Magnetization curves of an Ising model on the hcp lattice, with J₁, J₁′, J₃ and J₄

The infinite hcp lattice consists of the integer points (x, y, z) with x − y ≡ 0 mod 3 for even z and x − y ≡ 1 mod 3 for odd z, with metric R² = x² + xy + y² + 2z². Each site has a spin σ = ±1, and H = Σ J σᵢσⱼ, counting each pair once, with couplings labelled by symmetry class.

class | R² | example | pairs per site
1 | 3 | (0,0,0) to (1,1,0), Δz = 0 | 3
1′ | 3 | (0,0,0) to (1,0,1), Δz = ±1 | 3
3 | 8 | (0,0,0) to (0,0,2) | 1
4 | 9 | (0,0,0) to (2,1,1), Δz = ±1 | 6

Bound the least energy per site E₀ at each magnetization M from 0 to 1, for (J₁, J₁′, J₃, J₄) = (8, 8, −3, 2), (20, −19, 12, −3) and (5, 5, 1, 1).

With spatial averages M = ⟨σ⟩ and C = ⟨σᵢσⱼ⟩, the energy per site is E = 3J₁C₁ + 3J₁′C₁′ + J₃C₃ + 6J₄C₄. An inequality that holds in every state of a small cluster can be averaged over all the cluster's symmetry images. That makes it a linear constraint on these moments in any configuration, periodic or not. Below, a, b, c, … are the values on a cluster's sites, in order, and brackets give the classes of their pairs. Coexisting domains of two structures attain the chord between their points (M, E). Kanamori's method proves a chord to be E₀ by writing E minus the chord as a sum of nonnegative terms.

For (8, 8, −3, 2), E = 24C₁ + 24C₁′ − 3C₃ + 12C₄. A search of periodic cells suggests these structures, with moments (M, C₁, C₁′, C₃, C₄):
I: σ = −1 only where x + y ≡ 0 mod 2 (4-site cell, B19 order); (0, −1/3, −1/3, 1, −1/3); E = −23
II: σ = −1 only at (0,0,0), (0,2,1), with periods (0,0,2), (2,2,0), (−2,4,0) (8-site cell, D0₁₉ order); (1/2, 0, 0, 1, 0); E = −3
III: σ = +1 everywhere; (1, 1, 1, 1, 1); E = 57

On the rhombus a (0,0,0), b (1,1,0), c (0,−1,1), d (1,0,1) [ab, cd in class 1; ac, ad, bd in 1′; bc in 4], ⟨(a+b+c+d−1)²⟩ = 5 − 8M + 4C₁ + 6C₁′ + 2C₄ ≥ 1, as the sum is odd, so L₁ = 2 − 4M + 2C₁ + 3C₁′ + C₄ ≥ 0.
On the tetrahedron a (0,0,0), b (1,1,0), c (−1,2,0), d (0,−1,1) [ab, ac, bc in 1; ad in 1′; bd, cd in 4], ⟨(a+b+c+d−1)²⟩ = 5 − 8M + 6C₁ + 2C₁′ + 4C₄ ≥ 1, so L₂ = 2 − 4M + 3C₁ + C₁′ + 2C₄ ≥ 0.
On the regular tetrahedron a (2,−1,0), b (0,0,0), c (1,1,0), d (1,0,1) [ab, ac, bc in 1; ad, bd, cd in 1′], ⟨(a+b+c+d−1)²⟩ = 5 − 8M + 6C₁ + 6C₁′ ≥ 1, so L₃ = 2 − 4M + 3C₁ + 3C₁′ ≥ 0.
Chord I–II is exact, as E − (40M − 23) = 6L₁ + 3L₂ + L₃ + 3(1 − C₃) ≥ 0.
On (0,0,0), (2,1,1) [in class 4], L₄ = ⟨(1−a)(1−b)⟩ = 1 − 2M + C₄ ≥ 0.
On (0,0,0), (1,0,1) [in class 1′], L₅ = ⟨(1−a)(1−b)⟩ = 1 − 2M + C₁′ ≥ 0.
On (0,0,0), (1,1,0) [in class 1], L₆ = ⟨(1−a)(1−b)⟩ = 1 − 2M + C₁ ≥ 0.
Chord II–III is exact, as E − (120M − 63) = 12L₄ + 24L₅ + 24L₆ + 3(1 − C₃) ≥ 0.

So in a field, with energy E − hM, M = 0 for 0 < h < 40, M = 1/2 for 40 < h < 120 and M = 1 for h > 120. A linear program at fixed M also bounds E₀, starting from the range that the one-site moment leaves each term alone (Fréchet's inequalities). The table gives its bound at the M of I and II as larger clusters are admitted, and the worst gap there, relative to the 23 by which I beats a random arrangement with the same M, which has E = 0.

M | 0 | 1/2 | gap
each term alone (Fréchet) | −63 | −3 | 174%
plus L on ≤ 4 sites | −23 | −3 | 0

For (20, −19, 12, −3), E = 60C₁ − 57C₁′ + 12C₃ − 18C₄. The candidates are:
IV: σ = −1 only where x + y + z ≡ 0 mod 2 (4-site cell); (0, −1/3, 1/3, 1, 1/3); E = −33
V: σ = −1 only where y + z ≡ 0 mod 3 (6-site cell); (1/3, −1/3, 1/9, −1/3, 1/9); E = −97/3
III: M = 1, E = −3

On (0,0,0), (1,1,0), (−1,2,0) [all pairs in class 1], (a+b+c)² ≥ 1 gives L₇ = 1 + 3C₁ ≥ 0.
On the sites of L₃, ⟨(a+b+c−d−1)²⟩ = 5 − 4M + 6C₁ − 6C₁′ ≥ 1, so L₈ = 2 − 2M + 3C₁ − 3C₁′ ≥ 0.
On the triangular bipyramid a (1,0,−1), b (2,−1,0), c (0,0,0), d (1,1,0), e (1,0,1) [bc, bd, cd in 1; ab, ac, ad, be, ce, de in 1′; ae in 3], ⟨(b+c+d−a−e)²⟩ = 5 + 6C₁ − 12C₁′ + 2C₃ ≥ 1, so L₉ = 2 + 3C₁ − 6C₁′ + C₃ ≥ 0.
On a (1,0,−1), b (1,1,0), c (2,2,0), d (0,3,0), e (1,0,1) [bc, bd, cd in 1; ab, be in 1′; ae in 3; ac, ad, ce, de in 4], ⟨(b+c+d−a−e)²⟩ = 5 + 6C₁ − 4C₁′ + 2C₃ − 8C₄ ≥ 1, so L₁₀ = 2 + 3C₁ − 2C₁′ + C₃ − 4C₄ ≥ 0.
Chord IV–V is exact, as E − (2M − 33) = 7L₇ + L₈ + (15/2)L₉ + (9/2)L₁₀ ≥ 0.
Chord V–III is exact, as E − (44M − 47) = 21L₆ + L₈ + (15/2)L₉ + (9/2)L₁₀ ≥ 0.
So M = 0 for 0 < h < 2, M = 1/3 for 2 < h < 44 and M = 1 for h > 44. At M = 0 the linear program's bound, with Fréchet's inequalities always kept, drops from −33 to −40 without L₇, −49 without L₉ and −50 without L₁₀. No other single L matters there.

For (5, 5, 1, 1), E = 15C₁ + 15C₁′ + C₃ + 6C₄. The candidates are:
I: M = 0, E = −11
VI: σ = −1 only at (0,2,−1), (0,0,0), (3,0,0), (1,0,1), (3,0,2), (1,1,2), with periods (2,2,0), (−2,4,0), (1,1,4) (16-site cell); (1/4, −1/6, −1/6, 0, −1/6); E = −6
II: M = 1/2, E = 1
VII: σ = −1 only where 2x − z ≡ 0 mod 6 (6-site cell); (2/3, 1/3, 1/3, 1/3, 1/3); E = 37/3
III: M = 1, E = 37

On a (0,0,0), b (−2,1,0), c (1,1,0), d (−1,2,0), e (0,−1,1), f (1,0,1), g (−1,1,1), k (0,2,1), l (0,0,2), add these lines, whose means follow the arrows:
  k − (b + c + d) − 2l − 3(a + e + f + g) → −16M
  3(ef + eg + fg) + ab + ac + ad + bd + cd − (fk + gk) → 12C₁
  3(ae + af + ag) + 2(el + fl + gl) + bg + cf + ck + dg + dk → 20C₁′
  2al → 2C₃
  bf + bk + ce + de → 4C₄
  be + cg + df − ak − 2kl → 0, in a further class 2, with R² = 6
  bc − ek → 0, in a further class 4′, with R² = 9
Over 2⁹ states the least sum is −10, so L₁₁ = 5 − 8M + 6C₁ + 10C₁′ + C₃ + 2C₄ ≥ 0.
Chord I–VI is exact, as E − (20M − 11) = 2L₂ + L₃ + L₁₁ ≥ 0.
On the sites of L₁₀, ⟨(a+b+c+d+e−2)²⟩ = 9 − 20M + 6C₁ + 4C₁′ + 2C₃ + 8C₄ ≥ 1, so L₁₂ = 4 − 10M + 3C₁ + 2C₁′ + C₃ + 4C₄ ≥ 0.
Chord VI–II is exact, as E − (28M − 13) = (3/2)L₁ + (1/4)L₂ + (11/4)L₃ + L₁₂ ≥ 0.
On the sites of L₁₁, add:
  −2l − 3k − 5(b + c + d + f + g) − 6(a + e) → −42M
  ab + ac + ad + bd + cd + ef + eg + fg + fk + gk → 10C₁
  2(ae + el) + af + ag + bg + cf + ck + dg + dk → 11C₁′
  2al → 2C₃
  bf + bk + ce + de → 4C₄
  be + cg + df − ak − 2kl → 0, in class 2
  bc − ek → 0, in class 4′
Over 2⁹ states the least sum is −19, so L₁₃ = 19 − 42M + 10C₁ + 11C₁′ + 2C₃ + 4C₄ ≥ 0.
Chord II–VII is exact, as E − (68M − 33) = 4L₄ + (19/2)L₅ + 10L₆ + (1/2)L₁₃ ≥ 0.
On (0,0,0), (0,0,2) [in class 3], L₁₄ = ⟨(1−a)(1−b)⟩ = 1 − 2M + C₃ ≥ 0.
Chord VII–III is exact, as E − (74M − 37) = 6L₄ + 15L₅ + 15L₆ + L₁₄ ≥ 0.
So M = 0 for 0 < h < 20, M = 1/4 for 20 < h < 28, M = 1/2 for 28 < h < 68, M = 2/3 for 68 < h < 74 and M = 1 for h > 74. At M = 0 the linear program's bound drops from −11 to −12 without L₂ and −13 without L₁₁. No other single L matters there.

The searches whose results were kept took 0.4 s, with candidate clusters and inequalities already listed.